Temple's inequality by Wick ordering in two dimensions

(a) A particle in two dimensions has H = −∇² + V with V = x⁴/2 + 2y⁴ − 2xy² + x² + y² (ħ²/2m = 1). E₀ is its lowest energy. Enclose E₀ from the mean and variance of H in a Gaussian.
(b) As in (a), with V = x⁴ + 2y⁴ − 2xy² + x² + y².
(c) As in (a), with V = 2x⁴ + 2y⁴ − 2xy² + x² + y².

Bounds are rounded outwards (lower ones down, upper ones up), and energy variances are rounded up. Gaps and percentages come from the rounded numbers as printed.

(a) The ground state is unchanged by every reversal of coordinates that keeps V; let E₁ be the next such level. With V₀ = 16x²/9 + y²,
  V − V₀ = (1/2)(x² − 23/18)² + 2(y² − x/2)² − 529/648
V₀'s first such excited state is the one that grows as x times its Gaussian, at 4/3 + 1 + 8/3 = 5, so E₁ ≥ 5 − 529/648 > 41/10 = ρ. If E₁ ≥ ρ, then (H − E₀)(H − ρ) ≥ 0, so a state of mean energy η < ρ and variance σ² gives Temple's bounds η − σ²/(ρ − η) ≤ E₀ ≤ η.

If a Gaussian φ² gives x the variance α, the Wick powers :x²: = x² − α, :x³: = x³ − 3αx and :x⁴: = x⁴ − 6αx² + 3α² are orthogonal, with ⟨(:xⁿ:)²⟩ = n!αⁿ. Mixed powers are their products. In them, the constant term of Hφ/φ is η and the rest gives σ².

Take φ = e^(−x² − y²), with variances (1/4, 1/4). Then
  Hφ/φ = x⁴/2 + 2y⁴ − 2xy² − 3x² − 3y² + 4
    = (1/2):x⁴: + 2:y⁴: − 2:xy²: − (9/4):x²: − (1/2):x: + 95/32
  σ² = (1/2)²(3/32) + 2²(3/32) + 2²(1/32) + (9/4)²(1/8) + (1/2)²(1/4) ≤ 1.22
with 52% of that from :x²:. So η = 95/32 and E₀ ≥ 95/32 − 1.22/(41/10 − 95/32) = 54743/28960 > 1.89.

Take φ = e^(−3x²/4 − y²), with variances (1/3, 1/4). Then
  Hφ/φ = x⁴/2 + 2y⁴ − 2xy² − 5x²/4 − 3y² + 7/2
    = (1/2):x⁴: + 2:y⁴: − 2:xy²: − (1/4):x²: − (1/2):x: + 23/8
  σ² = (1/2)²(8/27) + 2²(3/32) + 2²(1/24) + (1/4)²(2/9) + (1/2)²(1/3) ≤ 0.713
with 53% of that from :y⁴:. So η = 23/8 and E₀ ≥ 23/8 − 0.713/(41/10 − 23/8) = 22471/9800 > 2.29.

So 2.29 ≤ E₀ ≤ 2.88, a gap of 21% of the zero-point energy. Numerically (uncertified) E₀ ≈ 2.800. On the same scale the lower bounds 1.89 and 2.29 miss it by 33% and 18%, and the upper bounds 2.97 and 2.88 by 6.1% and 2.9%.

(b) With V₀ = 9x²/4 + y²,
  V − V₀ = (x² − y²/6 − 19/24)² + (71/36)(y² − 24x/71 − 43/284)² + (1/3)(xy − y)² + (23/213)(x − 43/46)² − 141/184
V₀'s first such excited state is the one that grows as x times its Gaussian, at 3/2 + 1 + 3 = 11/2, so E₁ ≥ 11/2 − 141/184 > 47/10 = ρ.

Take φ = e^(−x² − y²), with variances (1/4, 1/4). Then
  Hφ/φ = x⁴ + 2y⁴ − 2xy² − 3x² − 3y² + 4
    = :x⁴: + 2:y⁴: − 2:xy²: − (3/2):x²: − (1/2):x: + 49/16
  σ² = (3/32) + 2²(3/32) + 2²(1/32) + (3/2)²(1/8) + (1/2)²(1/4) ≤ 0.938
with 40% of that from :y⁴:. So η = 49/16 and E₀ ≥ 49/16 − 0.938/(47/10 − 49/16) > 2.48.

So 2.48 ≤ E₀ ≤ 3.07, a gap of 20% of the zero-point energy. Numerically (uncertified) E₀ ≈ 2.962. On the same scale the lower bound misses it by 16%, and the upper by 3.6%.

(c) With V₀ = 4x² + y²,
  V − V₀ = 2(x² − y²/4 − 3/4)² + (15/8)(y² − 7/15)² + (xy − y)² − 23/15
V₀'s first such excited state is the one that grows as x times its Gaussian, at 2 + 1 + 4 = 7, so E₁ ≥ 7 − 23/15 > 27/5 = ρ.

Take φ = e^(−x² − y²), with variances (1/4, 1/4). Then
  Hφ/φ = 2x⁴ + 2y⁴ − 2xy² − 3x² − 3y² + 4
    = 2:x⁴: + 2:y⁴: − 2:xy²: − (1/2):x: + 13/4
  σ² = 2²(3/32) + 2²(3/32) + 2²(1/32) + (1/2)²(1/4) ≤ 0.938
with 40% of that from :x⁴:. So η = 13/4 and E₀ ≥ 13/4 − 0.938/(27/5 − 13/4) = 12099/4300 > 2.81.

So 2.81 ≤ E₀ ≤ 3.25, a gap of 14% of the zero-point energy. Numerically (uncertified) E₀ ≈ 3.188. On the same scale the lower bound misses it by 12%, and the upper by 1.9%.